Torsional levels of acetone cyanohydrin

Let φ be the C(also bonded to N)–C–O–H dihedral angle of acetone cyanohydrin (SMILES CC(C)(O)C#N). In cm⁻¹, on 2π-periodic functions,

H = −F d²/dφ² + V, F = 20.8, V = 465 − 300 cos φ + 165 cos 2φ + 229 cos 3φ + 7 cos 4φ + cos 5φ.

V was fitted to MP2/def2-TZVP energies along a relaxed scan (rms error 6 cm⁻¹), and F to the inverse reduced moment of inertia; the rounded numbers define H. Let E₀ < E₁ < … be the levels whose states are even in φ. Bound the ground level E₀ and the spacings above it, and find what they prove about the shape of acetone cyanohydrin. All claims are about this model, not about experiment.

Bounds, including derived ones, the tabulated min U and any figure marked "at least", are rounded outwards (lower ones down, upper ones up). Percentages come from the printed numbers.

Between 0° and 180°, V peaks at 0° (567.0) and 137° (833.9). The well at 60° has V = 0.50 and V″ = 2584.1, so its harmonic quantum is √(2·20.8·2584.1) = 327.87 and its harmonic ground level 164.44. The well at 180° has V = 707.00 and V″ = 1014.0, so its harmonic quantum is √(2·20.8·1014.0) = 205.38 and its harmonic ground level 809.69.

For any S(φ), Barta's inequality with exp S gives E₀ ≥ min U, where U = V − 20.8(S″ + S′²). A cosine series S makes U a polynomial in cos φ, whose minimum is checked by Sturm's theorem.

S = 3.49 cos φ − 1.57 cos 2φ gives U ≈ 235.8 + 0.5 cos φ + 161.0 cos 2φ + 1.1 cos 3φ + 109.5 cos 4φ + 1.0 cos 5φ, with the minima 96.1 at 56° and 97.2 at 124°.

S = 1.467 cos φ − 0.64 cos 2φ − 0.534 cos 3φ gives a U with the minima 135.0 at 48°, 135.0 at 78° and 723 at 180°.

S = 3.206 cos φ − 1.797 cos 2φ − 0.077 cos 3φ − 0.141 cos 4φ gives a U with the minima 141.3 at 46°, 141.2 at 74° and 141.4 at 139°.

cosines in S | best min U found | distance to the upper bound 152.632461, relative to the zero-point energy 152 | time
1 | 0.4 | 100% | 70 ms
2 | 96.0 | 37% | 100 ms
3 | 134.9 | 12% | 100 ms
4 | 141.2 | 7.5% | 200 ms
6 | 148.5 | 2.7% | 400 ms
8 | 150.7 | 1.3% | 400 ms
12 | 152.08 | 0.36% | 900 ms

Excited levels need another argument. Keep cos mφ for m ≤ M. Within the omitted waves H ≥ 20.8m², and only the first 5 of them couple back, so a finite matrix bounds every level from below. That floor passes E₃ only from m ≈ √(777.0/20.8) = 6.1. The upper ends are Ritz values, and the results after this table use M = 18. Rows that would repeat the one above are left out.

M | E₀ | E₃ | time
6 | [152.32, 153.20] | [771.9, 780.7] | 8 ms
8 | [152.613, 152.702] | [776.96, 777.11] | 10 ms
10 | [152.63237, 152.63309] | [776.996, 777.022] | 9 ms
12 | [152.632459, 152.632468] | [777.00118, 777.00154] | 10 ms
14 | [152.632460, 152.632461] | [777.001222, 777.001223] | 10 ms

In this table Barta's bound with 4 cosines is passed at M = 6. The lowest harmonic level, 164.44, is too high by at least 11.

With E₁ in [420.1819, 420.1820], the spacing E₁ − E₀ is 267.54 to 267.55. The same truncation works in the other sector, where the bounds are subtracted before rounding. Among sin mφ, the lowest level is 1.1866 to 1.1867 above E₀. E₀ is about 414.4 below the lowest peak, at 0°.

Which levels belong to the well at 180°? A Ritz vector's residual, over the certified distance to the neighbouring levels, bounds the error in any probability (Davis–Kahan), here by 2×10⁻⁵. The weights from 137° to 180°, with its symmetric images, are:

level | energy | weight
E₀ | [152.632460, 152.632461] | ≤ 0.001
E₁ | [420.1819, 420.1820] | ≤ 0.001
E₂ | [616.0329, 616.0330] | [0.004, 0.005]
E₃ | [777.001222, 777.001223] | [0.711, 0.712]

So E₃ is the first of these levels to lie mostly in that range, and it is below the well's rim, 833.9. That conformer of acetone cyanohydrin is 624.36 to 624.37 cm⁻¹ above the ground level. Against the well at 60°, the minima alone would say 706.50, and the harmonic levels 645.25.

Gaps and ratios use the printed bounds unless stated. Intermediate decimals and uncertified values are each rounded from full precision, but the harmonic levels and the differences between wells use the printed ones.